Raising a lower bound one operator at a time: 5 electrons in 5 orbitals of CH₃O···H···SiH₃ with H1 0.97 Å from O and 2.75 Å from Si

The reacting complex CH₃O···H···SiH₃, with H1 0.97 Å from O and 2.75 Å from Si, in a straight line. Bond lengths in Å: O–C 1.41. We keep 5 electrons in 5 delocalized ROHF/cc-pVDZ orbitals of the doublet, named by their main parts, and freeze the other 30. Filled in the mean field: 1 = σ(O–C) + σ(H1–O), 2 = σ(O–C) − σ(H1–O). Half filled: 3 = sp(Si). Empty: 4 = σ*(H1–O) − σ*(O–C), 5 = σ*(H1–O) + σ*(O–C).

Let a_p and b_p remove an up and a down electron from orbital p, and E_pq = a_p†a_q + b_p†b_q. Then H = Σ h_pq E_pq + ½ Σ (pq|rs) (E_pq E_rs − δ_qr E_ps) is defined by these rounded integrals, with h_pq = h_qp and (pq|rs) = (qp|rs) = (rs|pq). Any others are set to zero. That can drop small repulsion integrals. With that and the rounding, this H is only a model of the active space. Energies are in millihartree.
h11 = −3320, h22 = −2730, h33 = −1132, h44 = −1792, h55 = −1756, h12 = 35, h13 = 74, h14 = 391, h23 = −72, h24 = 67, h25 = −287, h34 = −139, h35 = −146, h45 = −43
(11|11) = 799, (11|22) = 662, (11|33) = 196, (11|44) = 613, (11|55) = 602, (22|22) = 651, (22|33) = 191, (22|44) = 545, (22|55) = 597, (33|33) = 414, (33|44) = 197, (33|55) = 208, (44|44) = 533, (44|55) = 524, (55|55) = 590
(12|12) = 139, (13|13) = 4, (14|14) = 134, (15|15) = 50, (23|23) = 4, (24|24) = 66, (25|25) = 146, (34|34) = 8, (35|35) = 9, (45|45) = 117
(11|12) = −7, (11|13) = −34, (11|14) = −166, (11|15) = −7, (11|23) = 31, (11|24) = −14, (11|25) = 93, (11|34) = 43, (11|35) = 42, (11|45) = 4, (22|12) = −4, (22|13) = −23, (22|14) = −97, (22|15) = −3, (22|23) = 31, (22|24) = −14, (22|25) = 106, (22|34) = 36, (22|35) = 42, (22|45) = −3, (33|12) = −26, (33|13) = 7, (33|14) = 4, (33|15) = 17, (33|23) = −13, (33|24) = −24, (33|25) = −14, (33|34) = −22, (33|35) = −18, (33|45) = 44, (44|12) = 15, (44|13) = −19, (44|14) = −85, (44|15) = −8, (44|23) = 20, (44|24) = 3, (44|25) = 38, (44|34) = 34, (44|35) = 32, (44|45) = −19, (55|12) = −23, (55|13) = −18, (55|14) = −72, (55|15) = 5, (55|23) = 24, (55|24) = −22, (55|25) = 83, (55|34) = 35, (55|35) = 41, (55|45) = 17
(12|13) = 7, (12|15) = −10, (12|24) = 37, (12|25) = 4, (12|34) = −5, (12|35) = −7, (12|45) = −107, (13|14) = 16, (13|15) = 4, (13|23) = −3, (13|25) = −11, (13|34) = −2, (13|35) = −2, (13|45) = −2, (14|15) = 7, (14|23) = −12, (14|24) = 14, (14|25) = −104, (14|34) = −9, (14|35) = −10, (14|45) = −3, (15|23) = −5, (15|24) = −50, (15|25) = −14, (15|35) = 2, (15|45) = 35, (23|24) = 4, (23|25) = 17, (23|34) = 2, (23|35) = 3, (23|45) = −5, (24|25) = −7, (24|35) = −5, (24|45) = −58, (25|34) = 4, (25|35) = 12, (25|45) = −10, (34|35) = 8, (34|45) = 4, (35|45) = 7

E₀ is the lowest energy of this finite-basis H for N↑ = 3 up and N↓ = 2 down electrons. Write u_p = a_p†a_p and d_p = b_p†b_p for the occupations. ⟨H⟩ is linear in the moments, the expectation values of normal-ordered products, which make up the reduced density matrices (RDMs). As H is real, we can take the state to be real, so that a product and its adjoint have the same moment. Minimizing ⟨H⟩ over all values of the moments that meet a chosen set of necessary conditions is a semidefinite program, and gives a lower bound (the variational 2-RDM method, or bootstrap).

The N-representability conditions that we impose are:
- Sum rules: ⟨(N↑ − 3)X⟩ = ⟨(N↓ − 2)X⟩ = 0, where X is 1, a_p†a_q or b_p†b_q.
- Box bounds: a product of occupations has a moment between 0 and 1, and any other moment is within ±0.5.
- ⟨A†A⟩ ≥ 0 for each single operator A that is a product of one or two creators or annihilators.
- The square O†O has ⟨O†O⟩ ≥ 0 for every real combination O of the operators in a chosen basis, so that their moment matrix ⟨A†B⟩ is positive semidefinite. It has a block for each way of changing N↑ and N↓: a†a (with b†b and 1), a†b, b†a, aa, ba, bb, a†a†, a†b†, b†b†, a, b, a† and b†. Complete blocks give the P (pair), Q (hole pair) and G (particle–hole) conditions.

This H is small enough to diagonalize, so we do that first. To make a trial state, we take the main kets of the exact lowest state, and optimize and round their amplitudes. This trial state, which we don't normalize, gives an upper bound. In its kets, pq creates the singlet pair a_p†b_q† + a_q†b_p†, pp creates a_p†b_p†, and a lone p creates a_p†.
ψ = 1000|11 22 3⟩ − 76|11 55 3⟩ − 53|22 44 3⟩ − 40|11 44 3⟩ − 29|12 45 3⟩ − 18|22 55 3⟩ + 17|14 25 3⟩ + 12|11 33 5⟩ + 8|22 33 4⟩ + 8|44 55 3⟩ + 7|11 55 2⟩ + 7|12 44 3⟩ − 7|12 55 3⟩ + 6|14 22 3⟩ − 6|14 33 2⟩ + 5|11 35 2⟩ + 5|12 33 5⟩ + 5|14 22 5⟩ + 4|11 24 5⟩ + 4|11 33 4⟩ − 4|22 44 1⟩ + 3|11 45 3⟩ − 3|22 45 3⟩ − 2|25 44 3⟩
Its energy is U ≈ −8683.460, and its correlation energy, counted from its first ket, is 37. The orbitals hold 1.99, 1.98, 1.00, 0.02 and 0.02 electrons, each rounded separately. By the gap we mean U minus the lower bound, and by a gain or loss a rise or fall of the lower bound. We also solve with complete blocks beforehand, and use that bound and E₀ to judge our progress and decide when to stop.

We start with the operators that act only within orbitals {1, 4}, {2, 5} or {3}:
Complete blocks: a, b, a†, b†
Block a†a: 1, u1, a1†a4, u2, a2†a5, u3, a4†a1, u4, a5†a2, u5, d1, b1†b4, d2, b2†b5, d3, b4†b1, d4, b5†b2, d5
Block a†b: a1†b1, a1†b4, a2†b2, a2†b5, a3†b3, a4†b1, a4†b4, a5†b2, a5†b5
Block b†a: b1†a1, b1†a4, b2†a2, b2†a5, b3†a3, b4†a1, b4†a4, b5†a2, b5†a5
Block aa: a4a1, a5a2
Block ba: b1a1, b4a1, b2a2, b5a2, b3a3, b1a4, b4a4, b2a5, b5a5
Block bb: b4b1, b5b2
Block a†a†: a1†a4†, a2†a5†
Block a†b†: a1†b1†, a1†b4†, a2†b2†, a2†b5†, a3†b3†, a4†b1†, a4†b4†, a5†b2†, a5†b5†
Block b†b†: b1†b4†, b2†b5†
The bound is then −10956.

At each step we look for single operators or small groups that would rule out the current minimizer, and shortlist them, mainly by cheap estimates that use ψ. We try each candidate by solving again, and keep the one that raises the bound most per operator. Those that we show or work through are picked afterwards: the winner, and a sample that favours large gains and violations. Choices are made before rounding, and ties or very near ties are broken arbitrarily. Gains, losses and computed bounds follow from the rounded gaps, so a very small gain or loss shows as zero. Moments, matrix entries, weights and other diagnostics are each rounded from unrounded values, so they can disagree in the last digits, or show as zero when small. Numbers are computed in floating point unless they are called proved. Proved bounds are rounded outwards, and the windows between them come from the printed numbers, as do percentages. By the minimizer we mean the optimal moments, taken near their analytic centre if they aren't unique.

The dual solution is a certificate: it writes ⟨H⟩ as the bound plus nonnegative terms, such as weighted squares. A term's slack is its value in ψ, so the slacks add up to the gap and show where the bound, or ψ, falls short. In a tight certificate, an operator's square can therefore have a large weight only if the operator nearly annihilates ψ. A certificate's split into squares isn't unique, so squares that we quote in different places can come from different splits.

Step 1. The gap is 2273. We try 30 candidates, and show 14.
Slack in each block or other part of the certificate, leaving out any that rounds to zero: box bounds 2232, single operators 1, a†a 9, a†b 8, b†a 3, ba 3, a†a† 1, a†b† 4, a 2, b 4, a† 4, b† 2.
Terms with most slack, taking at most one from each block: 118(0.5 − ⟨d3a3†a5⟩) has 59; 118(0.5 − ⟨u3b3†b5⟩) has 59.
(a) The minimizer has ⟨d4a4†a5⟩ = 0.5 (0.00 in ψ; coefficient −38 in ⟨H⟩, counting every term with this moment), ⟨d5a4†a5⟩ = −0.5 (0.00 in ψ; coefficient 34 in ⟨H⟩), ⟨u4⟩ = 0.02, ⟨d4⟩ = 0.02, ⟨d5⟩ = 0.02, ⟨u4u5⟩ = 0.02 and ⟨d4d5⟩ = 0.02. For O = a5†a4 − 0.7 d4 + 0.7 d5,
⟨O†O⟩ = [⟨u4⟩ − ⟨u4u5⟩] + 0.49⟨d4⟩ + 0.49⟨d5⟩ − 1.4⟨d4a4†a5⟩ + 1.4⟨d5a4†a5⟩ − 0.98⟨d4d5⟩ = 0.00 + 0.01 + 0.01 − 0.70 − 0.70 − 0.02 = −1.40, against 0.02 in ψ.
Adding a5†a4 would constrain ⟨d3a4†a5⟩, ⟨u3a4†a5⟩, ⟨d4a4†a5⟩, ⟨d5a4†a5⟩ and 6 more, whose box-bound terms have slack 40 + 32 + 23 + 13 + 40 = 148. It gains 154.
(b) The minimizer has ⟨d5a2†a4⟩ = 0.5 (0.00 in ψ; coefficient −44 in ⟨H⟩), ⟨u5a2†a4⟩ = −0.5 (0.00 in ψ; coefficient −24 in ⟨H⟩), ⟨u5⟩ = 0.02, ⟨u2u4⟩ = 0.00 and ⟨u5d5⟩ = 0.02. For O = a2†a4 + 0.7 u5 − 0.7 d5,
⟨O†O⟩ = [⟨u4⟩ − ⟨u2u4⟩] + 0.49⟨u5⟩ + 0.49⟨d5⟩ + 1.4⟨u5a2†a4⟩ − 1.4⟨d5a2†a4⟩ − 0.98⟨u5d5⟩ = 0.02 + 0.01 + 0.01 − 0.70 − 0.70 − 0.02 = −1.38, against 0.01 in ψ.
Adding a2†a4 would constrain ⟨d4a2†a4⟩, ⟨a2†b4†b1a4⟩, ⟨a2†b1†b4a4⟩, ⟨u3a2†a4⟩ and 5 more, whose box-bound terms have slack 17 + 14 + 14 + 12 + 42 = 99. It gains 99.
Gains from other candidates: a1†a3 → 120; a3†a4 → 125; a4†a5 → 153; b2†b3 → 147; b2†b4 → 99; b3†b4 → 124; b3†b5 → 149; b4†b5 → 152; b5†b3 → 152; b5†b4 → 152; a3†b1 and a3†b5 → 207; a1†b3†, a3†b1† and a3†b2† → 282.
We keep a5†a4, which moves an electron from σ*(H1–O) − σ*(O–C) to σ*(H1–O) + σ*(O–C). Since a5†a4 takes an electron from the nearly empty σ*(H1–O) − σ*(O–C), it nearly annihilates ψ, and its square averages to only 0.0075 there. The new certificate has a5†a4 in the square of a5†a4 − 0.51 d4 − 0.38 d2 + 1.28 + …, with weight 123.

Step 2. The gap is 2119. We try 31 candidates, and show 12.
(a) The minimizer has ⟨d3a1†a3⟩ = −0.5 (0.00 in ψ; coefficient 14 in ⟨H⟩), ⟨u1⟩ = 0.98, ⟨d3⟩ = 0.00 and ⟨u1u3⟩ = 0.98. For O = a3†a1 + d3,
⟨O†O⟩ = [⟨u1⟩ − ⟨u1u3⟩] + ⟨d3⟩ + 2⟨d3a1†a3⟩ = 0.00 + 0.00 − 1.00 = −1.00, against less than 0.01 in ψ.
Adding a3†a1 would constrain ⟨d3a1†a3⟩, ⟨a1†b1†b4a3⟩, ⟨a1†b4†b1a3⟩, ⟨d1a1†a3⟩ and 8 more, whose box-bound terms have slack 26 + 16 + 16 + 15 + 57 = 130. It gains 131.
(b) The minimizer has ⟨u2b3†b5⟩ = −0.5 (0.00 in ψ; coefficient 84 in ⟨H⟩), ⟨d2b3†b5⟩ = 0.5 (0.00 in ψ; coefficient 50 in ⟨H⟩), ⟨u2⟩ = 0.98, ⟨d2⟩ = 0.98, ⟨u2d2⟩ = 0.98 and ⟨d3d5⟩ = 0. For O = b5†b3 + 0.7 u2 − 0.7 d2,
⟨O†O⟩ = [⟨d3⟩ − ⟨d3d5⟩] + 0.49⟨u2⟩ + 0.49⟨d2⟩ + 1.4⟨u2b3†b5⟩ − 1.4⟨d2b3†b5⟩ − 0.98⟨u2d2⟩ = 0.00 + 0.48 + 0.48 − 0.70 − 0.70 − 0.96 = −1.40, against less than 0.01 in ψ.
Adding b5†b3 would constrain ⟨u3b3†b5⟩, ⟨a2†b5†b3a5⟩, ⟨a2†b3†b5a5⟩, ⟨d1b3†b5⟩ and 8 more, whose box-bound terms have slack 59 + 12 + 12 + 10 + 65 = 158. It gains 159.
(c) The minimizer has ⟨d5⟩ = 0.02. For O = b3†b5 + 0.7 u2 − 0.7 d2,
⟨O†O⟩ = [⟨d5⟩ − ⟨d3d5⟩] + 0.49⟨u2⟩ + 0.49⟨d2⟩ + 1.4⟨u2b3†b5⟩ − 1.4⟨d2b3†b5⟩ − 0.98⟨u2d2⟩ = 0.02 + 0.48 + 0.48 − 0.70 − 0.70 − 0.96 = −1.38, against 0.01 in ψ.
Adding b3†b5 would constrain ⟨u3b3†b5⟩, ⟨a2†b5†b3a5⟩, ⟨a2†b3†b5a5⟩, ⟨d1b3†b5⟩ and 8 more, whose box-bound terms have slack 59 + 12 + 12 + 10 + 65 = 158. It gains 156.
Gains from other candidates: a1†a3 → 121; a2†a3, a3†a2 and b1†b3 → 286; a3†a5 → 151; b2†b3 → 152; b3†b4 → 128; b4†b5 → 152; b5†b4 → 152; a3†b1 and a3†b5 → 206; a1†b3†, a3†b1† and a3†b2† → 282.
We keep b5†b3, which moves an electron from sp(Si) to σ*(H1–O) + σ*(O–C). The new certificate has b5†b3 in the square of b5†b3 + 0.77 b2†b5 + 0.44 d1 − 1.61 + …, with weight 144.

Step 3. The gap is 1960. We try 31 candidates, and show 11.
(a) The minimizer has ⟨u1b3†b4⟩ = −0.5 (0.00 in ψ; coefficient 86 in ⟨H⟩), ⟨d1b3†b4⟩ = 0.5 (0.00 in ψ; coefficient 54 in ⟨H⟩), ⟨u1⟩ = 0.98, ⟨d1⟩ = 0.98, ⟨d3⟩ = 0.01, ⟨u1d1⟩ = 0.98 and ⟨d3d4⟩ = 0.00. For O = b4†b3 + 0.7 u1 − 0.7 d1,
⟨O†O⟩ = [⟨d3⟩ − ⟨d3d4⟩] + 0.49⟨u1⟩ + 0.49⟨d1⟩ + 1.4⟨u1b3†b4⟩ − 1.4⟨d1b3†b4⟩ − 0.98⟨u1d1⟩ = 0.01 + 0.48 + 0.48 − 0.70 − 0.70 − 0.96 = −1.39, against less than 0.01 in ψ.
Adding b4†b3 would constrain ⟨u3b3†b4⟩, ⟨d3b4†b5⟩, ⟨d4b1†b3⟩, ⟨a1†b4†b3a4⟩ and 8 more, whose box-bound terms have slack 57 + 32 + 10 + 9 + 51 = 159. It gains 160.
(b) The minimizer has ⟨a4†b1†b3a5⟩ = 0.5 (0.00 in ψ; coefficient −4 in ⟨H⟩), ⟨d3b1†b5⟩ = −0.5 (0.00 in ψ; coefficient 38 in ⟨H⟩), ⟨u4⟩ = 0.02, ⟨u4u5⟩ = 0.00, ⟨d1d3⟩ = 0.00, ⟨d3d5⟩ = 0 and ⟨a4†b5†b3a5⟩ = 0.00. For O = b1†b3 − 0.7 a5†a4 − 0.7 b5†b3,
⟨O†O⟩ = [⟨d3⟩ − ⟨d1d3⟩] + 0.49[⟨u4⟩ − ⟨u4u5⟩] + 0.49[⟨d3⟩ − ⟨d3d5⟩] − 1.4⟨a4†b1†b3a5⟩ + 1.4⟨d3b1†b5⟩ + 0.98⟨a4†b5†b3a5⟩ = 0.01 + 0.01 + 0.00 − 0.70 − 0.70 + 0.00 = −1.38, against less than 0.01 in ψ.
Adding b1†b3 would constrain ⟨u3b1†b3⟩, ⟨d3b1†b5⟩, ⟨a1†b3†b1a4⟩, ⟨a1†b1†b3a4⟩ and 9 more, whose box-bound terms have slack 26 + 24 + 16 + 16 + 66 = 148. It gains 148.
Gains from other candidates: a1†a3 → 124; a2†a3 → 152; a2†a3, a3†a5 and b1†b3 → 449; a2†a4 → 104; a3†a1 → 134; a3†a5 → 152; a1†b2, a3†b1 and a3†b5 → 206; a3†b1† → 88; a3†b2† → 85.
We keep b4†b3, which moves an electron from sp(Si) to σ*(H1–O) − σ*(O–C). The new certificate has b4†b3 in the square of b4†b3 + 0.29 u1 + 0.27 d2 − 1.06 + …, with weight 224.

Step 4. The gap is 1800. We try 31 candidates, and show 10.
(a) The minimizer has ⟨u3b2†b3⟩ = 0.5 (0.00 in ψ; coefficient −26 in ⟨H⟩), ⟨d2⟩ = 0.97, ⟨d3⟩ = 0.01, ⟨u3d2⟩ = 0.97, ⟨u3d3⟩ = 0.00 and ⟨b2†b3⟩ = −0.09. For O = a3†b2 + a3†b3,
⟨O†O⟩ = [⟨d2⟩ − ⟨u3d2⟩] + [⟨d3⟩ − ⟨u3d3⟩] + 2[⟨b2†b3⟩ − ⟨u3b2†b3⟩] = 0.00 + 0.01 − 1.18 = −1.17, against less than 0.01 in ψ.
Adding a3†b2 would constrain ⟨u3b2†b3⟩, ⟨a2†b2†b5a3⟩, ⟨a3†b5†b2a5⟩, ⟨a1†b2†b1a3⟩ and 2 more, whose box-bound terms have slack 37 + 17 + 12 + 7 + 12 = 85. It gains 87.
(b) The minimizer has ⟨u3⟩ = 0.99. For O = a3†b2† − a3†b3†,
⟨O†O⟩ = [1 − ⟨u3⟩ − ⟨d2⟩ + ⟨u3d2⟩] + [1 − ⟨u3⟩ − ⟨d3⟩ + ⟨u3d3⟩] − 2[⟨u3b2†b3⟩ − ⟨b2†b3⟩] = 0.01 + 0.00 − 1.18 = −1.17, against less than 0.01 in ψ.
Adding a3†b2† would constrain ⟨u3b2†b3⟩, ⟨a2†b5†b2a3⟩, ⟨a3†b2†b5a5⟩, ⟨a1†b1†b2a3⟩ and 2 more, whose box-bound terms have slack 37 + 17 + 12 + 7 + 12 = 85. It gains 85.
(c) The minimizer has ⟨a3†b3†b4a5⟩ = −0.5 (0.00 in ψ; coefficient 16 in ⟨H⟩), ⟨d4a3†a5⟩ = 0.5 (0.00 in ψ; coefficient 64 in ⟨H⟩), ⟨u5⟩ = 0.02, ⟨d4⟩ = 0.02, ⟨u3u5⟩ = 0.02, ⟨d3d4⟩ = 0 and ⟨b3†b4⟩ = 0.01. For O = a3†a5 + 0.7 b4†b3 − 0.7 d4,
⟨O†O⟩ = [⟨u5⟩ − ⟨u3u5⟩] + 0.49[⟨d3⟩ − ⟨d3d4⟩] + 0.49⟨d4⟩ + 1.4⟨a3†b3†b4a5⟩ − 1.4⟨d4a3†a5⟩ − 0.98⟨b3†b4⟩ = 0.00 + 0.00 + 0.01 − 0.70 − 0.70 − 0.01 = −1.40, against less than 0.01 in ψ.
Adding a3†a5 would constrain ⟨d3a3†a5⟩, ⟨a3†b5†b2a5⟩, ⟨a3†b2†b5a5⟩, ⟨a3†b4†b1a5⟩ and 8 more, whose box-bound terms have slack 59 + 12 + 12 + 10 + 66 = 159. It gains 160.
Gains from other candidates: a2†a1 → 140; a3†a1, a3†a4 and b2†b3 → 413; a3†a1, a3†a5 and b2†b3 → 466; a3†a4 → 135; b1†b2 → 103; b2†b1 → 102; b2†b3 → 152.
We keep a3†a5, which moves an electron from σ*(H1–O) + σ*(O–C) to sp(Si). Since a3†a5 takes an electron from the nearly empty σ*(H1–O) + σ*(O–C), it nearly annihilates ψ, and its square averages to only 0.0002 there. The new certificate has a3†a5 in the square of a3†a5 + 0.49 b5†b3 + 0.46 u1 − 1.64 + …, with weight 149.

Step 5. The gap is 1640. We try 31 candidates.
As a check, we then solve for each operator not yet in block a†a, with these gains: a1†a2 → 130; a1†a3 → 125; a1†a5 → 106; a2†a1 → 143; a2†a3 → 146; a2†a4 → 104; a3†a1 → 151; a3†a2 → 138; a3†a4 → 135; a4†a2 → 90; a4†a3 → 108; a4†a5 → 15; a5†a1 → 95; a5†a3 → 10; b1†b2 → 110; b1†b3 → 140; b1†b5 → 115; b2†b1 → 110; b2†b3 → 153; b2†b4 → 112; b3†b1 → 98; b3†b2 → 121; b3†b4 → 15; b3†b5 → 8; b4†b2 → 92; b4†b5 → 128; b5†b1 → 104; b5†b4 → 127.
And for each not yet in block a†b: a1†b2 → 40; a1†b3 → 70; a1†b5 → 57; a2†b1 → 41; a2†b3 → 72; a2†b4 → 78; a3†b1 → 84; a3†b2 → 75; a3†b4 → 47; a3†b5 → 27; a4†b2 → 38; a4†b3 → 86; a4†b5 → 61; a5†b1 → 38; a5†b3 → 29; a5†b4 → 59.
The best of these is also the best of our candidates. We keep b2†b3, which moves an electron from sp(Si) to σ(O–C) − σ(H1–O). The new certificate has b2†b3 in the square of b2†b3 + 0.71 a3†a5 + 0.52 b5†b3 − 1.15 + …, with weight 114.

Step 6. The gap is 1487. We try 30 candidates, and show 9.
Slack by part: box bounds 1446, single operators 1, a†a 17, a†b 8, b†a 2, ba 3, a†a† 1, a†b† 3, b 4, a† 2.
Terms with most slack: 114(0.5 − ⟨d3a3†a4⟩) has 57; 80(0.5 + ⟨u3b4†b5⟩) has 40; 74(0.5 − ⟨d3a2†a3⟩) has 37.
(a) The minimizer has ⟨u2b4†b5⟩ = 0.5 (0.00 in ψ; coefficient −6 in ⟨H⟩), ⟨d4a1†a2⟩ = −0.5 (0.00 in ψ; coefficient 30 in ⟨H⟩), ⟨u1d4⟩ = 0.00, ⟨u2d4⟩ = 0.01, ⟨u2d5⟩ = 0.00 and ⟨a1†b4†b5a2⟩ = 0.00. For O = b4a2 + 0.7 b4a1 − 0.7 b5a2,
⟨O†O⟩ = ⟨u2d4⟩ + 0.49⟨u1d4⟩ + 0.49⟨u2d5⟩ + 1.4⟨d4a1†a2⟩ − 1.4⟨u2b4†b5⟩ − 0.98⟨a1†b4†b5a2⟩ = 0.01 + 0.00 + 0.00 − 0.70 − 0.70 + 0.00 = −1.39, against less than 0.01 in ψ.
Adding b4a2 would constrain ⟨d4a1†a2⟩, ⟨d4a2†a4⟩, ⟨a2†b4†b1a4⟩, ⟨a2†b4†b5a5⟩ and 3 more, whose box-bound terms have slack 22 + 17 + 14 + 10 + 16 = 79. It gains 82.
(b) The minimizer has ⟨d5a1†a3⟩ = −0.5 (0.00 in ψ; coefficient −36 in ⟨H⟩), ⟨a1†b5†b3a3⟩ = 0.5 (0.00 in ψ; coefficient −4 in ⟨H⟩), ⟨u1⟩ = 0.99, ⟨d3⟩ = 0.01, ⟨d5⟩ = 0.02, ⟨u1u3⟩ = 0.97, ⟨d3d5⟩ = 0.00 and ⟨b3†b5⟩ = 0.01. For O = a3†a1 − 0.7 b5†b3 + 0.7 d5,
⟨O†O⟩ = [⟨u1⟩ − ⟨u1u3⟩] + 0.49[⟨d3⟩ − ⟨d3d5⟩] + 0.49⟨d5⟩ − 1.4⟨a1†b5†b3a3⟩ + 1.4⟨d5a1†a3⟩ − 0.98⟨b3†b5⟩ = 0.02 + 0.00 + 0.01 − 0.70 − 0.70 − 0.01 = −1.38, against less than 0.01 in ψ.
Adding a3†a1 would constrain ⟨d3a1†a3⟩, ⟨a1†b1†b4a3⟩, ⟨a1†b4†b1a3⟩, ⟨u3a1†a5⟩ and 10 more, whose box-bound terms have slack 26 + 16 + 16 + 16 + 69 = 143. It gains 153.
(c) The minimizer has ⟨a3†b3†b5a4⟩ = −0.5 (0.00 in ψ; coefficient 16 in ⟨H⟩), ⟨u4⟩ = 0.02 and ⟨u3u4⟩ = 0.01. For O = a3†a4 + b5†b3,
⟨O†O⟩ = [⟨u4⟩ − ⟨u3u4⟩] + [⟨d3⟩ − ⟨d3d5⟩] + 2⟨a3†b3†b5a4⟩ = 0.01 + 0.01 − 1.00 = −0.98, against less than 0.01 in ψ.
Adding a3†a4 would constrain ⟨d3a3†a4⟩, ⟨u4a1†a3⟩, ⟨a2†a4†a5a3⟩, ⟨a3†b4†b1a4⟩ and 8 more, whose box-bound terms have slack 57 + 10 + 9 + 9 + 48 = 133. It gains 136.
Gains from other candidates: a3†a2 → 137; a3†a2, a3†a4 and b1†b3 → 443; b1†b3 → 153; b5†b1 → 107; a3†b1 → 82; a3†b1† → 85.
We keep a3†a1, which moves an electron from σ(O–C) + σ(H1–O) to sp(Si).

In tables, O combines the new operators, and perhaps some already in the basis, so that its square has a negative average at the minimizer.

Step 7. The gap is 1334. We try 32 candidates, and show 9.
add | O | ⟨O†O⟩ | in ψ | gain
a2†a3 | a2†a3 + 0.7 b4†b3 − 0.7 d4 | −1.4 | 0.01 | 145
a3†a4 | a3†a4 − 0.7 d4 + 0.7 b5†b3 | −1.4 | <0.01 | 124
b1†b3 | b1†b3 − 0.6 a2†a5 + 0.6 b2†b3 − 0.6 b2†b5 | −1.8 | 0.01 | 154
b2†b1 | b2†b1 + 0.6 a2†a5 + 0.6 a3†a1 − 0.6 b4†b3 | −1.8 | 0.01 | 121
b4†b5 | b4†b5 − 0.7 a1†a4 − 0.7 a2†a5 | −1.4 | 0.01 | 128
a2†b4 | a2†b4 + a5†b5 | −1.0 | 0.01 | 79
b3a1, b5a1, b1a5 | b5a2 − 0.8 b3a1 − 0.8 b1a5 − 0.5 b5a1 | −2.7 | 0.01 | 156
b4a2 | b4a2 + 0.7 b4a1 − 0.7 b5a2 | −1.4 | <0.01 | 84
a2†b4† | a1†b4† + a2†b4† | −1.0 | 0.01 | 73
We keep b1†b3, which moves an electron from sp(Si) to σ(O–C) + σ(H1–O).

Step 8. The gap is 1180. We try 32 candidates, and show 14.
(a) The minimizer has ⟨d4a2†a3⟩ = 0.5 (0.00 in ψ; coefficient 40 in ⟨H⟩), ⟨a2†b4†b3a3⟩ = −0.5 (0.00 in ψ; coefficient 4 in ⟨H⟩), ⟨u2⟩ = 0.98, ⟨d3⟩ = 0.02, ⟨d4⟩ = 0.02, ⟨u2u3⟩ = 0.97, ⟨d3d4⟩ = 0.00 and ⟨b3†b4⟩ = 0.01. For O = a3†a2 + 0.7 b4†b3 − 0.7 d4,
⟨O†O⟩ = [⟨u2⟩ − ⟨u2u3⟩] + 0.49[⟨d3⟩ − ⟨d3d4⟩] + 0.49⟨d4⟩ + 1.4⟨a2†b4†b3a3⟩ − 1.4⟨d4a2†a3⟩ − 0.98⟨b3†b4⟩ = 0.01 + 0.01 + 0.01 − 0.70 − 0.70 − 0.01 = −1.38, against less than 0.01 in ψ.
Adding a3†a2 would constrain ⟨d3a2†a3⟩, ⟨a2†b5†b2a3⟩, ⟨a2†b2†b5a3⟩, ⟨u3a1†a2⟩ and 10 more, whose box-bound terms have slack 37 + 17 + 17 + 14 + 70 = 155. It gains 154.
(b) The minimizer has ⟨u5b4†b5⟩ = −0.5 (0.00 in ψ; coefficient 34 in ⟨H⟩) and ⟨a2†b4†b2a5⟩ = 0.5 (0.00 in ψ; coefficient −14 in ⟨H⟩). For A = a5†b4, B = a2†b2 and C = a5†b5,
⟨A†A⟩ = ⟨d4⟩ − ⟨u5d4⟩ = 0.01
⟨A†B⟩ = −⟨a2†b4†b2a5⟩ = −0.5, ⟨B†B⟩ = ⟨d2⟩ − ⟨u2d2⟩ = 0.00
⟨A†C⟩ = ⟨b4†b5⟩ − ⟨u5b4†b5⟩ = 0.51, ⟨B†C⟩ = −⟨a2†b5†b2a5⟩ = 0.00, ⟨C†C⟩ = ⟨d5⟩ − ⟨u5d5⟩ = 0.00
So O = A + 0.7B − 0.7C has ⟨O†O⟩ = −1.4, against 0.01 in ψ.
Adding a5†b4 would constrain ⟨u5b4†b5⟩, ⟨a2†b4†b5a5⟩, ⟨a3†b4†b3a5⟩, ⟨u5b2†b4⟩ and 3 more, whose box-bound terms have slack 13 + 10 + 8 + 8 + 19 = 58. It gains 59.
Gains from other candidates: a1†a5 → 90; a2†a3 → 148; a2†a4 → 119; a3†a4 → 124; b1†b5 → 106; b2†b1 → 101; b2†b1, b4†b5 and b5†b4 → 243; b2†b4 → 106; b4†b5 → 129; b4a2 → 83; b5a4 → 63; a5†b1† → 55.
We keep a3†a2, which moves an electron from σ(O–C) − σ(H1–O) to sp(Si).

Step 9. The gap is 1026. We try 30 candidates, and show 13.
Slack by part: box bounds 982, single operators 1, a†a 18, a†b 8, b†a 3, ba 3, a†a† 1, a†b† 4, b 4, a† 2.
Terms with most slack: 114(0.5 − ⟨d3a3†a4⟩) has 57; 80(0.5 + ⟨u3b4†b5⟩) has 40; 46(0.5 − ⟨u4b4†b5⟩) has 23.
(a) The minimizer has ⟨u3a2†a4⟩ = 0.5 (0.00 in ψ; coefficient −52 in ⟨H⟩), ⟨d3a3†a4⟩ = 0.5 (0.00 in ψ; coefficient −44 in ⟨H⟩), ⟨u2⟩ = 0.98, ⟨u4⟩ = 0.03, ⟨d3⟩ = 0.02, ⟨u2u3⟩ = 0.96, ⟨u3u4⟩ = 0.01, ⟨a2†a4⟩ = −0.09 and ⟨d3a2†a3⟩ = 0.00. For O = a3†a4 + 0.8 a3†a2 − 0.6 d3,
⟨O†O⟩ = [⟨u4⟩ − ⟨u3u4⟩] + 0.64[⟨u2⟩ − ⟨u2u3⟩] + 0.36⟨d3⟩ + 1.6[⟨a2†a4⟩ − ⟨u3a2†a4⟩] − 1.2⟨d3a3†a4⟩ − 0.96⟨d3a2†a3⟩ = 0.02 + 0.01 + 0.01 − 0.94 − 0.60 + 0.00 = −1.50, against less than 0.01 in ψ.
Adding a3†a4 would constrain ⟨d3a3†a4⟩, ⟨a2†a4†a5a3⟩, ⟨a3†b4†b1a4⟩, ⟨a2†a3†a5a4⟩ and 8 more, whose box-bound terms have slack 57 + 9 + 9 + 9 + 43 = 127. It gains 137.
(b) The minimizer has ⟨a1†b5†b1a4⟩ = −0.5 (0.00 in ψ; coefficient 14 in ⟨H⟩), ⟨a3†b5†b1a5⟩ = −0.5 (0.00 in ψ; coefficient 4 in ⟨H⟩), ⟨u5⟩ = 0.02, ⟨d5⟩ = 0.02, ⟨u1u4⟩ = 0.01, ⟨u3u5⟩ = 0.02, ⟨d1d5⟩ = 0.01 and ⟨a1†a5†a4a3⟩ = 0.00. For O = b1†b5 + 0.7 a1†a4 + 0.7 a3†a5,
⟨O†O⟩ = [⟨d5⟩ − ⟨d1d5⟩] + 0.49[⟨u4⟩ − ⟨u1u4⟩] + 0.49[⟨u5⟩ − ⟨u3u5⟩] + 1.4⟨a1†b5†b1a4⟩ + 1.4⟨a3†b5†b1a5⟩ − 0.98⟨a1†a5†a4a3⟩ = 0.01 + 0.01 + 0.00 − 0.70 − 0.70 + 0.00 = −1.38, against less than 0.01 in ψ.
Adding b1†b5 would constrain ⟨u3b1†b5⟩, ⟨a2†b5†b1a5⟩, ⟨a2†b1†b5a5⟩, ⟨u5b1†b5⟩ and 10 more, whose box-bound terms have slack 20 + 14 + 14 + 8 + 45 = 101. It gains 110.
Gains from other candidates: a4†a2 → 100; b1†b2, b4†b5 and b5†b4 → 250; b2†b4 → 110; b4†b5 → 134; b5†b1 → 87; b5†b4 → 135; a5†b4 → 58; b5a1, b1a3 and b1a5 → 142; b4a2 → 81; b2a4 → 65; a2†b4† → 70.
We keep a3†a4, which moves an electron from σ*(H1–O) − σ*(O–C) to sp(Si). The new certificate has a3†a4 in the square of b1†b3 − 0.85 a3†a4 − 0.75 d1 + 2.74 + …, with weight 102.

Step 10. The gap is 889. We try 30 candidates, and show 12.
(a) The minimizer has ⟨a1†b5†b1a4⟩ = −0.5 (0.00 in ψ; coefficient 14 in ⟨H⟩), ⟨u1⟩ = 0.99, ⟨u4⟩ = 0.03, ⟨d1⟩ = 0.98, ⟨d5⟩ = 0.02, ⟨u1d5⟩ = 0.01 and ⟨u4d1⟩ = 0.01. For O = a1†b5† + a4†b1†,
⟨O†O⟩ = [1 − ⟨u1⟩ − ⟨d5⟩ + ⟨u1d5⟩] + [1 − ⟨u4⟩ − ⟨d1⟩ + ⟨u4d1⟩] + 2⟨a1†b5†b1a4⟩ = 0.00 + 0.00 − 1.00 = −1.00, against 0.01 in ψ.
Adding a1†b5† would constrain ⟨d5a1†a2⟩, ⟨a1†b5†b2a5⟩, ⟨d5a1†a5⟩, ⟨a1†b5†b1a4⟩ and 3 more, whose box-bound terms have slack 16 + 14 + 8 + 7 + 11 = 56. It gains 55.
(b) The minimizer has ⟨u5b4†b5⟩ = −0.5 (0.00 in ψ; coefficient 34 in ⟨H⟩) and ⟨a1†b4†b1a5⟩ = −0.5 (0.00 in ψ; coefficient 14 in ⟨H⟩). For A = a5†b4, B = a1†b1 and C = a5†b5,
⟨A†A⟩ = ⟨d4⟩ − ⟨u5d4⟩ = 0.01
⟨A†B⟩ = −⟨a1†b4†b1a5⟩ = 0.5, ⟨B†B⟩ = ⟨d1⟩ − ⟨u1d1⟩ = 0.00
⟨A†C⟩ = ⟨b4†b5⟩ − ⟨u5b4†b5⟩ = 0.51, ⟨B†C⟩ = −⟨a1†b5†b1a5⟩ = 0.00, ⟨C†C⟩ = ⟨d5⟩ − ⟨u5d5⟩ = 0.00
So O = A − 0.7B − 0.7C has ⟨O†O⟩ = −1.4, against 0.01 in ψ.
Adding a5†b4 would constrain ⟨u5b4†b5⟩, ⟨a2†b4†b5a5⟩, ⟨a3†b4†b3a5⟩, ⟨u5b2†b4⟩ and 3 more, whose box-bound terms have slack 13 + 10 + 8 + 8 + 19 = 58. It gains 59.
Gains from other candidates: a1†a2 → 103; a2†a4 → 95; b4†b5 → 139; b5†b1 → 87; b5†b4 → 140; a2†b4 → 78; b4†a5 → 57; b5a1 → 59; b4a2 → 80; a2†b4† → 71.
We keep b5†b4, which moves an electron from σ*(H1–O) − σ*(O–C) to σ*(H1–O) + σ*(O–C).

Step 11. The gap is 749. We try 30 candidates, and show 12.
Terms with most slack: 44(0.5 + ⟨u4b1†b2⟩) has 22; 44(0.5 + ⟨d4a1†a2⟩) has 22; 40(0.5 + ⟨d3a1†a5⟩) has 20.
(a) The minimizer has ⟨u4b2†b4⟩ = −0.5 (0.00 in ψ; coefficient 6 in ⟨H⟩), ⟨u4⟩ = 0.02, ⟨u4d2⟩ = 0.01 and ⟨u4d4⟩ = 0.02. For O = b2†a4 − b4†a4,
⟨O†O⟩ = [⟨u4⟩ − ⟨u4d2⟩] + [⟨u4⟩ − ⟨u4d4⟩] + 2⟨u4b2†b4⟩ = 0.01 + 0.00 − 1.00 = −0.99, against 0.01 in ψ.
Adding b2†a4 would constrain ⟨u4b1†b2⟩, ⟨u4b2†b4⟩, ⟨a1†b2†b4a4⟩, ⟨a2†b2†b5a4⟩ and ⟨a3†b2†b3a4⟩, whose box-bound terms have slack 22 + 17 + 14 + 7 + 2 = 62. It gains 61.
(b) The minimizer has ⟨a1†b1†b3a2⟩ = −0.5 (0.00 in ψ; coefficient 14 in ⟨H⟩), ⟨a1†b2†b5a2⟩ = −0.5 (0.00 in ψ; coefficient 8 in ⟨H⟩), ⟨u1⟩ = 0.98, ⟨d3⟩ = 0.02, ⟨d5⟩ = 0.02, ⟨u1u2⟩ = 0.97, ⟨d1d3⟩ = 0.01, ⟨d2d5⟩ = 0 and ⟨b1†b5†b3b2⟩ = 0.01. For O = a2†a1 + 0.7 b1†b3 + 0.7 b2†b5,
⟨O†O⟩ = [⟨u1⟩ − ⟨u1u2⟩] + 0.49[⟨d3⟩ − ⟨d1d3⟩] + 0.49[⟨d5⟩ − ⟨d2d5⟩] + 1.4⟨a1†b1†b3a2⟩ + 1.4⟨a1†b2†b5a2⟩ − 0.98⟨b1†b5†b3b2⟩ = 0.01 + 0.00 + 0.01 − 0.70 − 0.70 − 0.01 = −1.39, against 0.01 in ψ.
Adding a2†a1 would constrain ⟨d4a1†a2⟩, ⟨d3a1†a2⟩, ⟨d5a1†a2⟩, ⟨u4a1†a2⟩ and 7 more, whose box-bound terms have slack 22 + 19 + 16 + 10 + 32 = 99. It gains 101.
(c) The minimizer has ⟨d4a1†a2⟩ = −0.5 (0.00 in ψ; coefficient 30 in ⟨H⟩), ⟨u2⟩ = 0.98, ⟨d4⟩ = 0.02, ⟨u1d4⟩ = 0.00, ⟨u2d4⟩ = 0.02 and ⟨a1†a2⟩ = 0.00. For O = a1†b4† + a2†b4†,
⟨O†O⟩ = [1 − ⟨u1⟩ − ⟨d4⟩ + ⟨u1d4⟩] + [1 − ⟨u2⟩ − ⟨d4⟩ + ⟨u2d4⟩] + 2[⟨d4a1†a2⟩ − ⟨a1†a2⟩] = 0.00 + 0.02 − 1.00 = −0.98, against 0.01 in ψ.
Adding a2†b4† would constrain ⟨d4a1†a2⟩, ⟨d4a2†a4⟩, ⟨a2†b4†b1a4⟩ and ⟨a2†b4†b2a5⟩, whose box-bound terms have slack 22 + 17 + 14 + 7 = 60. It gains 54.
Gains from other candidates: a1†a5 → 102; b1†b5 → 104; b2†b1 → 103; b2†b4 → 103; b4†b5 → 22; a5†b4 → 36; b1a5 → 52; a1†b3†, a1†b5† and a5†b1† → 122; a5†b1† → 54.
We keep b1†b5, which moves an electron from σ*(H1–O) + σ*(O–C) to σ(O–C) + σ(H1–O). The new certificate has b1†b5 in the square of b1†b4 + 0.43 d4 + 0.42 b1†b5 + 0.34 d1 + …, with weight 273.

Step 12. The gap is 645. We try 30 candidates, and show 9.
The off-diagonal moments that lower the minimizer's energy most, relative to ψ, are ⟨d3a1†a2⟩ = 0.5 (0.00 in ψ; coefficient −52 in ⟨H⟩), ⟨u3b1†b2⟩ = 0.5 (0.00 in ψ; coefficient −52 in ⟨H⟩), ⟨u3b2†b4⟩ = 0.5 (0.00 in ψ; coefficient −48 in ⟨H⟩) and ⟨d3a2†a4⟩ = 0.5 (0.00 in ψ; coefficient −48 in ⟨H⟩).
add | O | ⟨O†O⟩ | in ψ | gain
a1†a2 | a1†a2 + 0.7 b1†b3 + 0.7 b2†b5 | −1.4 | 0.01 | 102
a1†a3 | a1†a3 + b1†b5 | −1.0 | 0.01 | 14
a2†a1 | a2†a1 + 0.7 b1†b3 + 0.7 b2†b5 | −1.4 | 0.01 | 101
a2†a4 | a2†a4 + 0.7 b1†b4 + 0.7 b2†b3 | −1.4 | <0.01 | 94
b2†b1 | b2†b1 + 0.7 a3†a1 − 0.7 a3†a5 | −1.4 | 0.01 | 94
a5†b4 | a2†b2 + a5†b4 | −1.0 | 0.01 | 36
b4a2 | b4a2 − b2a5 | −1.0 | 0.01 | 63
b2a4 | b5a2 − b2a4 | −1.0 | 0.01 | 64
a2†b4† | a1†b4† + a2†b4† | −1.0 | 0.01 | 54
We keep a1†a2, which moves an electron from σ(O–C) − σ(H1–O) to σ(O–C) + σ(H1–O).

Step 13. The gap is 543. We try 30 candidates, and show 7.
Slack by part: box bounds 501, single operators 1, a†a 21, a†b 8, b†a 2, ba 3, a†a† 1, a†b† 3, b 2, b† 1.
Terms with most slack: 44(0.5 + ⟨u4b1†b2⟩) has 22; 40(0.5 + ⟨d3a1†a5⟩) has 20.
add | O | ⟨O†O⟩ | in ψ | gain
a1†a5 | a1†a5 + 0.7 a3†a4 − 0.7 b2†b3 | −1.4 | <0.01 | 92
a2†a1 | a2†a1 − a3†a5 | −1.0 | 0.01 | 24
b1†b2 | b1†b2 + 0.7 a3†a1 − 0.7 a3†a5 | −1.4 | 0.01 | 90
b2†b1 | b2†b1 + 0.7 a3†a1 − 0.7 a3†a5 | −1.4 | 0.01 | 95
b2†b4 | b2†b4 + 0.7 a3†a2 + 0.7 b1†b3 | −1.4 | <0.01 | 93
b2a4 | b5a2 − b2a4 | −1.0 | 0.01 | 64
a4†b2† | a1†b4† + a4†b2† | −1.0 | 0.01 | 53
We keep b2†b1, which moves an electron from σ(O–C) + σ(H1–O) to σ(O–C) − σ(H1–O). The new certificate has b2†b1 in the square of b2†b1 + 0.82 d1 + 0.82 d4 − 1.57 + …, with weight 96.

Step 14. The gap is 448. We try 29 candidates, and show 8.
Off the diagonal, the energy is lowered most by ⟨u3b2†b4⟩ = 0.5 (0.00 in ψ; coefficient −48 in ⟨H⟩), ⟨d3a2†a4⟩ = 0.5 (0.00 in ψ; coefficient −48 in ⟨H⟩) and ⟨d5a2†a4⟩ = 0.5 (0.00 in ψ; coefficient −44 in ⟨H⟩).
add | O | ⟨O†O⟩ | in ψ | gain
a1†a5 | a1†a5 + 0.7 a3†a4 − 0.7 b2†b3 | −1.4 | <0.01 | 91
a4†a2 | a4†a2 + b1†b4 + b2†b3 − b2†b5 | −2.0 | 1.0 | 74
a5†a1 | a5†a1 + 0.8 a3†a2 + 0.8 b1†b3 − 0.8 d4 + 0.8 d5 | −2.2 | 1.0 | 80
b2†b4 | b2†b4 + 0.7 a3†a2 − 0.7 a3†a5 | −1.4 | <0.01 | 88
a1†b2, a1†b3, a5†b3 | a5†b3 − 0.9 a4†b4 + 0.8 a1†b2 − 0.5 a1†b3 | −3.0 | 0.01 | 88
a5†b4 | a2†b2 + a5†b4 | −1.0 | 0.01 | 35
b2†a1 | b2†a1 + b5†a5 | −1.0 | 0.01 | 33
b2a4 | b5a2 − b2a4 | −1.0 | 0.01 | 42
We keep a1†a5, which moves an electron from σ*(H1–O) + σ*(O–C) to σ(O–C) + σ(H1–O). The new certificate has a1†a5 in the square of a1†a5 + 0.39 a1†a4 − 0.33 a3†a2 + 0.54 + …, with weight 134.

Step 15. The gap is 357. We try 29 candidates, and show 6.
Slack by part: box bounds 318, a†a 22, a†b 7, b†a 2, ba 2, a†b† 3, b 3.
add | O | ⟨O†O⟩ | in ψ | gain
a2†a4 | a2†a4 + 0.7 b1†b4 + 0.7 b2†b3 | −1.4 | <0.01 | 85
a4†a2 | a4†a2 + b1†b4 + b2†b3 − b2†b5 | −2.0 | 1.0 | 75
b2†b4 | b2†b4 + 0.7 a3†a2 − 0.7 a3†a5 | −1.4 | <0.01 | 88
b4†a5 | b2†a5 + b4†a5 | −1.0 | 0.01 | 22
b3a4 | b5a2 − b3a4 | −1.0 | <0.01 | 22
a2†b4† | a2†b4† + a4†b1† | −1.0 | 0.01 | 35
We keep b2†b4, which moves an electron from σ*(H1–O) − σ*(O–C) to σ(O–C) − σ(H1–O). The new certificate has b2†b4 in the square of b2†b4 − 0.5 b5†b4 + 0.46 b1†b5 − 0.61 + …, with weight 84.

Step 16. The gap is 268.5. We try 30 candidates, and show 8.
Terms with most slack: 34(0.5 + ⟨d4a2†a4⟩) has 17; 28(0.5 + ⟨a2†b4†b1a4⟩) has 14; 28(0.5 + ⟨a2†b1†b4a4⟩) has 14.
Off the diagonal, the energy is lowered most by ⟨d3a2†a4⟩ = 0.5 (0.00 in ψ; coefficient −48 in ⟨H⟩), ⟨d5a2†a4⟩ = 0.5 (0.00 in ψ; coefficient −44 in ⟨H⟩), ⟨a2†b4†b1a4⟩ = −0.5 (0.00 in ψ; coefficient 28 in ⟨H⟩) and ⟨a2†b1†b4a4⟩ = −0.5 (−0.01 in ψ; coefficient 28 in ⟨H⟩).
add | O | ⟨O†O⟩ | in ψ | gain
a2†a3 | a2†a3 − b1†b5 | −1.0 | 0.01 | 23.0
a2†a4 | a2†a4 + 0.7 b1†b4 + 0.7 b2†b3 | −1.4 | <0.01 | 85.4
a5†a3 | a1†a2 − a5†a3 + b1†b3 − b1†b5 | −2.0 | 1.0 | 31.8
a1†b3, a2†b1, a2†b4 | a1†b3 − 0.7 a2†b1 + 0.7 a2†b4 | −1.4 | 0.01 | 81.5
a4†b5 | a2†b2 + a4†b5 | −1.0 | 0.01 | 22.9
b1†a3 | b1†a3 + b2†a5 | −1.0 | 0.01 | 7.0
b4a2 | b4a2 + b1a4 | −1.0 | 0.01 | 31.1
a2†b4† | a2†b4† + a4†b1† | −1.0 | 0.01 | 26.6
We keep a2†a4, which moves an electron from σ*(H1–O) − σ*(O–C) to σ(O–C) − σ(H1–O). The new certificate has a2†a4 in the square of a2†a4 + 0.56 a1†a5 + 0.4 u2 − 0.61 + …, with weight 104.

Steps 17 to 29, showing only what we keep:
step | gap | add | O | ⟨O†O⟩ | in ψ | gain
17 | 183.1 | b3†b5 | a1†a5 + b3†b5 | −1.0 | 0.01 | 33.3
18 | 149.8 | a5†a3 | a1†a2 − a5†a3 + b1†b3 − b1†b5 | −2.0 | 1.0 | 32.5
19 | 117.3 | b3†b2 | a2†a4 − a3†a1 + 0.7 b3†b2 | −0.92 | 0.48 | 21.5
20 | 95.8 | a2†a3 | a2†a3 − b1†b5 | −1.0 | 0.01 | 20.8
21 | 75.0 | a2†a1 | a2†a1 + b1†b3 | −1.0 | 0.01 | 16.4
22 | 58.6 | a1†a3 | a1†a3 + b1†b5 | −1.0 | 0.01 | 13.6
23 | 45.0 | a4†a3 | b2†b1 − b5†b4 − 0.7 a4†a3 | −0.90 | 0.49 | 9.5
24 | 35.5 | a4†a5 | a4†a5 − b1†b3 | −1.0 | 0.01 | 7.5
25 | 27.98 | b4†b2 | a2†a4 − 0.9 a1†a5 + 0.2 b4†b2 | −0.034 | 0.020 | 9.00
26 | 18.98 | a5†a1 | b1†b3 + 0.4 a5†a1 | −0.24 | 0.16 | 5.98
27 | 13.00 | b5†b1 | a2†a4 − 0.8 a1†a5 + 0.1 b4†b2 − 0.1 b5†b1 | −0.014 | 0.0051 | 4.00
28 | 9.00 | a4†a2 | b1†b5 − 0.9 b2†b4 − 0.1 a4†a2 + 0.1 a5†a1 | −0.0091 | 0.0049 | 2.11
29 | 6.89 | b1†b2 | a3†a4 − b1†b2 | −0.11 | 0.006 | 1.58

With 29 operators added, the bound is −8688.77 and the gap is 5.31. We stop here to keep the program small.

If a square averages to −v at the minimizer, forcing it up to zero should raise the bound by about kv²/2, where k is its stiffness. A new operator often gains more than that, since it allows other squares too. One extra solve gives the stiffness of every square: 1/k = gᵀ(∇²Φ)⁻¹g, where g is the gradient of that average with respect to the independent moments, and Φ = −μ Σ log det is the interior-point solver's barrier, summed over the blocks and scalar inequalities, at the central path's point with μ = gap/200. These estimates can be a poor guide, so we leave them out at steps where box bounds account for much of the gap.

To judge what completing one block would gain, we can add up kv²/2 over the negative eigenvectors that it would have at the last minimizer:
block | lowest eigenvalue | Σ kv²/2 | gain
a†a | −0.038 | 1.0 | 3.40
a†b | −0.028 | 0.67 | 1.55
b†a | −0.0047 | 0.16 | 0.54
aa | 0.0005 | 0 | 0.00
ba | −0.029 | 0.70 | 1.76
bb | −0.0030 | 0.43 | 0.93
a†a† | −0.0010 | 0.02 | 0.21
a†b† | −0.0058 | 0.36 | 1.52
b†b† | −0.0017 | 0.22 | 0.34
Completing every block, which gives all of P, Q and G, would leave a gap of 0.868. Adding the T1 and T2 conditions as well, ⟨O†O + OO†⟩ ≥ 0 for every cubic O, would leave 0.115.

To see which of the first 18 choices still matter, we take each out of the final basis in turn:
operators | gain when added | loss if removed now
a5†a4 | 154 | 9.83
b5†b3 | 159 | 1.91
b4†b3 | 160 | 131.0
a3†a5 | 160 | 38.7
b2†b3 | 153 | 28.4
a3†a1 | 153 | 3.14
b1†b3 | 154 | 135.5
a3†a2 | 154 | 11.39
a3†a4 | 137 | 20.56
b5†b4 | 140 | 148.0
b1†b5 | 104 | 15.86
a1†a2 | 102 | 14.37
b2†b1 | 95 | 2.38
a1†a5 | 91 | 23.11
b2†b4 | 88 | 17.91
a2†a4 | 85.4 | 20.80
b3†b5 | 33.3 | 1.50
a5†a3 | 32.5 | 17.34

A cheaper search takes the candidate with the highest score per operator at each step, without trying the others. Let −v be the lowest eigenvalue that the candidate's block would have at the minimizer, and s the average in ψ of that eigenvector's square. From the same start, each score picks up to 13 operators, and stops sooner if it finds no candidate that fits. These are its picks, and the gap after each:
By the violation v: b3†b4 → 2149; b3†b5 → 1969; a3†a4 → 1835; a3†a5 → 1643; b1†b5 → 1524; a3†a2 → 1366; a3†a1 → 1207; a4†a5 → 1075; b2†b3 → 926; b1†b3 → 785; b2†b4 → 680; a2†a1 → 579; b5†b4 → 448.
By the relative violation v/(v + s): a3†a4† → 2263; a2†a3† → 2241; a1†a2† → 2218; a3†a5† → 2170; a1†a3† → 2126; b3b1 → 2123; b5b4 → 2106; b5b3 → 2069; b4b3 → 2027; b3b2 → 1976; a1†a5† → 1937; b4b2 → 1901; b2a4 → 1820.
By their product v²/(v + s): b3†b4 → 2149; b3†b5 → 1969; a3†a4 → 1835; a3†a5 → 1643; a2†a4 → 1528; b1†b5 → 1409; a3†a1 → 1252; b2†b3 → 1104; a1†a5 → 1002; b1†b2 → 881; b4†b5 → 742; a2†a3 → 608; b1†b3 → 492.
The search above left 448 after 13 operators.

The sum-of-squares certificate for the conditions that we chose, rounded to rational numbers and verified in exact arithmetic, proves E₀ ≥ −8688.78. These are some of its main squares:
weight | operator | slack
592 | a1†a4 − 0.65 a2†a5 + 0.35 b1†b4 + 0.83 + … | 0.3
550 | b2†b5 − 0.27 b1†b4 + 0.25 a2†a5 − 0.32 + … | 0.2
461 | b1†b4 − 0.18 b2†b3 + 0.15 a2†a5 + 0.23 + … | 0.2
376 | a1†a5 − 0.95 a2†a4 − 0.22 b2†b4 + 0.28 + … | 0.2
340 | u2 + 0.95 u1 + 0.89 u5 − 3.43 + … | 0.3
304 | a1†a2 − 0.84 a4†a5 − 0.63 a5†a4 + 0.45 a2†a1 + … | 0.4

With the trial state, we have proved −8688.78 ≤ E₀ ≤ −8683.45, a window of 5.33, or 14% of ψ's correlation energy. Our earlier diagonalization gave E₀ ≈ −8683.57, so the lower bound is off by 5.21 and the upper by 0.12.